Three spin-½ fermions on a ring with a barrier

Three spin-½ fermions (ħ = m = 1) move in the continuum on a ring of circumference 4, with −2 ≤ x ≤ 2, in the potential v(x) = 0.5χ[−0.5, 0.5], where χ is 1 on its interval and 0 elsewhere. They have the Rydberg-dressed repulsion w(r) = 2/[1 + (r/2)⁶] along the chord r = (4/π)|sin(πΔx/4)|. E is the lowest doublet without flux. What does a flux Φ of half a quantum do?

Bounds, including those on w and one-particle levels, are rounded outwards (lower ones down, upper ones up). Tabulated gaps come from the printed numbers.

The lowest one-particle levels are:
Φ | orbital | free wavenumber | energy to first order in v | certified at least
0 | 1 | 0 | 0 + 0.125 | 0.103
0 | 2, 3 | ±(1/2)π | 1.234 + 0.125 ± 0.080 | 1.276, 1.449
0 | 4, 5 | ±π | 4.935 + 0.125 ± 0 | 5.057, 5.067
½ | 1, 2 | ±(1/4)π | 0.308 + 0.125 ± 0.113 | 0.320, 0.528
½ | 3, 4 | ±(3/4)π | 2.776 + 0.125 ± 0.038 | 2.860, 2.950
Dropping w gives E ≥ 2 × 0.103 + 1.276 = 1.482, and w ≥ w(4/π) ≥ 1.875 for each of three pairs raises that to 7.107.

A preliminary trial state gives E ≤ 7.34. Bazley's inequality w ≥ P[P(w + c)⁻¹P]⁻¹P − c holds for any projection P and shift c > 0. If P keeps the orbital products with energy under the cutoff 7.34 + 3c, all others stay at or above 7.34, and a finite matrix gives the bound. Projected singly, the pairs in the orbitals (1,1,2), even or odd under exchange, would trade means for harmonic means:
pair | number | ⟨w⟩ | 1/⟨1/(w + 0.2)⟩ − 0.2
(1,1) even | 1 | 1.962 | 1.961
(1,2) odd | 1.5 | 1.960 − 0.030 ≈ 1.930 | 1.929
(1,2) even | 0.5 | 1.960 + 0.030 ≈ 1.990 | 1.990
First order is about 1.482 + 1.962 + 1.5 × 1.930 + 0.5 × 1.990 ≈ 7.334. The cutoff 7.94 keeps 24 doublets and gives 7.335. The best trial state's main configurations in the first eight orbitals have these uncertified weights.
orbitals | energy | in that matrix's lowest state | in the best trial state
(1,1,2) | 2 × 0.103 + 1.276 = 1.482 | 0.9997 | 0.9997
all others | – | 0.0003 | 0.0003

Rayleigh–Ritz gives upper bounds, and gaps are relative to w's effect, 5.85.
c | cutoff | states | lower | upper | gap | time
0.2 | 7.94 | 24 | 7.33585 | 7.33614 | 0.0050% | 20 ms
3 | 16.34 | 58 | 7.336036 | 7.336108 | 0.0012% | 30 ms
7 | 28.34 | 152 | 7.3360801 | 7.3360862 | 0.00010% | 40 ms
So 7.3360801 ≤ E ≤ 7.3360862. Even without w, the enclosures of the orbital energies would leave a gap of 5.2×10⁻⁶. The trial state has ⟨Σw⟩ ≈ 5.85 and largest natural occupations 2.000, 1.000, under 0.001, under 0.001.

The same method encloses the other states.
state | bound without w | main orbitals and weight | lower | upper | minus E
lowest quartet at Φ = 0 | 2.828 | (1,2,3), over 99% | 8.6631297 | 8.6631360 | [1.3270435, 1.3270559]
lowest doublet at Φ = ½ | 1.168 | (1,1,2), over 99% | 7.0223664 | 7.0223718 | [−0.3137198, −0.3137083]
lowest quartet at Φ = ½ | 3.708 | (1,2,3), over 99% | 9.5421111 | 9.5421193 | [2.2060249, 2.2060392]
The flux lowers the ground state by between 0.3137083 and 0.3137198. The ground state is a doublet at both fluxes.

Other repulsions give:
w | ground state at Φ = 0 | at Φ = ½ | shift
0.2/[1 + (r/2)⁶] | doublet [2.06998, 2.07000] | doublet [1.75450, 1.75451] | [−0.31550, −0.31547]
0.5/[1 + (r/2)⁶] | doublet [2.94778, 2.94779] | doublet [2.63259, 2.63260] | [−0.31520, −0.31518]
1/[1 + (r/2)⁶] | doublet [4.41067, 4.41069] | doublet [4.09597, 4.09599] | [−0.31472, −0.31468]
3/[1 + (r/2)⁶] | doublet [10.26098, 10.26100] | doublet [9.94825, 9.94827] | [−0.31275, −0.31271]